Low levels of a power plus a logarithm, bounded by tangent power laws

In the continuum in three dimensions, H = −∇² + V(r) (ħ = 1, mass ½), with V(r) = ln r − 0.2/r. A level (n,ℓ) has n radial nodes and angular momentum ℓ. Bound (0,0), (0,1), (1,0), (0,2), (1,1), (2,0), (0,4), (2,1) and (3,0), with errors relative to each level's kinetic energy.

Bounds are rounded outwards (lower ones down, upper ones up). Errors and gaps come from the printed numbers.

Here V′ = 0.2/r² + 1/r is positive, and V″ = −0.4/r³ − 1/r². If V is a convex function of h(r), each tangent c + a h lies below V and bounds every level from below, by min–max. Concavity gives upper bounds. Any contact radius t is valid. The tables round the best t, and give the tangent's a and c, the level in the potential a h, and the bound that results. Errors are measured from the middle of the node count's intervals, in the last table.

For h = −1/r, rV″ + 2V′ = 1/r is positive, so V is convex in h. Then a = 0.2 + t and c = 1 + ln(t). The Coulomb levels give E ≥ c − 0.25a²/N², with N = n + ℓ + 1. This is best where t³V′ = 0.2t + t² equals 2N².
level | N | t | a | c | level of a h | lower | error
(0,0) | 1 | 1.32 | 1.520 | 1.2776 | −0.5776 | 0.700 | 35%
(0,1) | 2 | 2.7 | 2.900 | 1.9933 | −0.5256 | 1.467 | 19%
(1,0) | 2 | 2.7 | 2.900 | 1.9933 | −0.5256 | 1.467 | 57%
(0,2) | 3 | 4.1 | 4.300 | 2.4110 | −0.5136 | 1.897 | 13%
(1,1) | 3 | 4.1 | 4.300 | 2.4110 | −0.5136 | 1.897 | 40%
(2,0) | 3 | 4.1 | 4.300 | 2.4110 | −0.5136 | 1.897 | 66%
(0,4) | 5 | 7 | 7.200 | 2.9459 | −0.5184 | 2.427 | 8.1%
(2,1) | 4 | 5.6 | 5.800 | 2.7228 | −0.5256 | 2.197 | 50%
(3,0) | 4 | 5.6 | 5.800 | 2.7228 | −0.5256 | 2.197 | 70%

For h = r², rV″ − V′ = −0.6/r² − 2/r is negative, so V is concave in h. Then a = 0.1(1 + 5t)/t³ and c = −0.3/t − 0.5 + ln(t). The oscillator gives E ≤ c + M√a, with M = 4n + 2ℓ + 3. This is best where t³V′ = 0.2t + t² equals 0.5M².
level | M | t | a | c | level of a h | upper | error
(0,0) | 3 | 2 | 0.13750 | 0.0431 | 1.1124 | 1.156 | 44%
(0,1) | 5 | 3.4 | 0.045797 | 0.6355 | 1.0700 | 1.706 | 25%
(1,0) | 7 | 4.9 | 0.021675 | 1.0280 | 1.0306 | 2.059 | 53%
(0,2) | 7 | 4.9 | 0.021675 | 1.0280 | 1.0306 | 2.059 | 18%
(1,1) | 9 | 6.3 | 0.012998 | 1.2929 | 1.0261 | 2.319 | 41%
(2,0) | 11 | 7.7 | 0.0086522 | 1.5023 | 1.0232 | 2.526 | 54%
(0,4) | 11 | 7.7 | 0.0086522 | 1.5023 | 1.0232 | 2.526 | 11%
(2,1) | 13 | 9.1 | 0.0061706 | 1.6753 | 1.0212 | 2.697 | 47%
(3,0) | 15 | 10.5 | 0.0046215 | 1.8228 | 1.0197 | 2.843 | 55%

For h = ln r, rV″ + V′ = −0.2/r² is negative, so V is concave in h. Then a = 0.2/t + 1 and c = −0.2(1 + ln(t))/t. By scaling, E ≤ c + a[ε − ½ ln a], where ε is a node-count bound for −∇² + ln r.
level | ε | t | a | c | level of a h | upper | error
(0,0) | 1.0444 | 1.63 | 1.1227 | −0.1826 | 1.1076 | 0.925 | 4.2%
(0,1) | 1.6412 | 3 | 1.066667 | −0.13991 | 1.71619 | 1.5763 | 1.2%
(1,0) | 1.8475 | 3.7 | 1.05405 | −0.1248 | 1.9196 | 1.795 | 3.6%
(0,2) | 2.0134 | 4.4 | 1.04545 | −0.11280 | 2.08168 | 1.9689 | 0.54%
(1,1) | 2.151 | 5.1 | 1.03922 | −0.10311 | 2.21537 | 2.1123 | 1.6%
(2,0) | 2.2897 | 5.9 | 1.033898 | −0.09407 | 2.35008 | 2.257 | 3.1%
(0,4) | 2.4972 | 7.3 | 1.027397 | −0.08186 | 2.55173 | 2.4699 | 0.21%
(2,1) | 2.491 | 7.2 | 1.0277778 | −0.082613 | 2.546114 | 2.4636 | 1.5%
(3,0) | 2.5958 | 8 | 1.0250 | −0.07699 | 2.64804 | 2.572 | 2.6%

A validated node count gives the true levels. They are shown with the gap between the best bounds above, the uncertified kinetic energy and mean radius, and the local power 1 + rV″/V′ there:
level | E between | envelope gap | ⟨T⟩ | ⟨r⟩ | power
(0,0) | 0.9010 and 0.9011 | 39% | 0.574 | 1.84 | −0.10
(0,1) | 1.57010 and 1.57011 | 20% | 0.536 | 3.26 | −0.06
(1,0) | 1.7756 and 1.7757 | 61% | 0.537 | 4.30 | −0.04
(0,2) | 1.96604 and 1.96605 | 14% | 0.524 | 4.68 | −0.04
(1,1) | 2.10401 and 2.10402 | 41% | 0.524 | 5.74 | −0.03
(2,0) | 2.2409 and 2.2410 | 69% | 0.525 | 6.78 | −0.03
(0,4) | 2.46879 and 2.46880 | 8.3% | 0.514 | 7.51 | −0.03
(2,1) | 2.45565 and 2.45566 | 51% | 0.518 | 8.22 | −0.02
(3,0) | 2.5586 and 2.5587 | 72% | 0.519 | 9.27 | −0.02

Of the eight steps between these levels in order of energy, the envelopes prove (0,0) < (0,1) and (1,0) < (0,2). Convexity in −1/r itself (Baumgartner–Grosse–Martin) puts (1,0) above (0,1), (1,1) above (0,2), (2,0) above (1,1) and (3,0) above (2,1), in fact by 0.21, 0.14, 0.14 and 0.10. Concavity in r² puts (1,0) below (0,2), in fact by 0.19.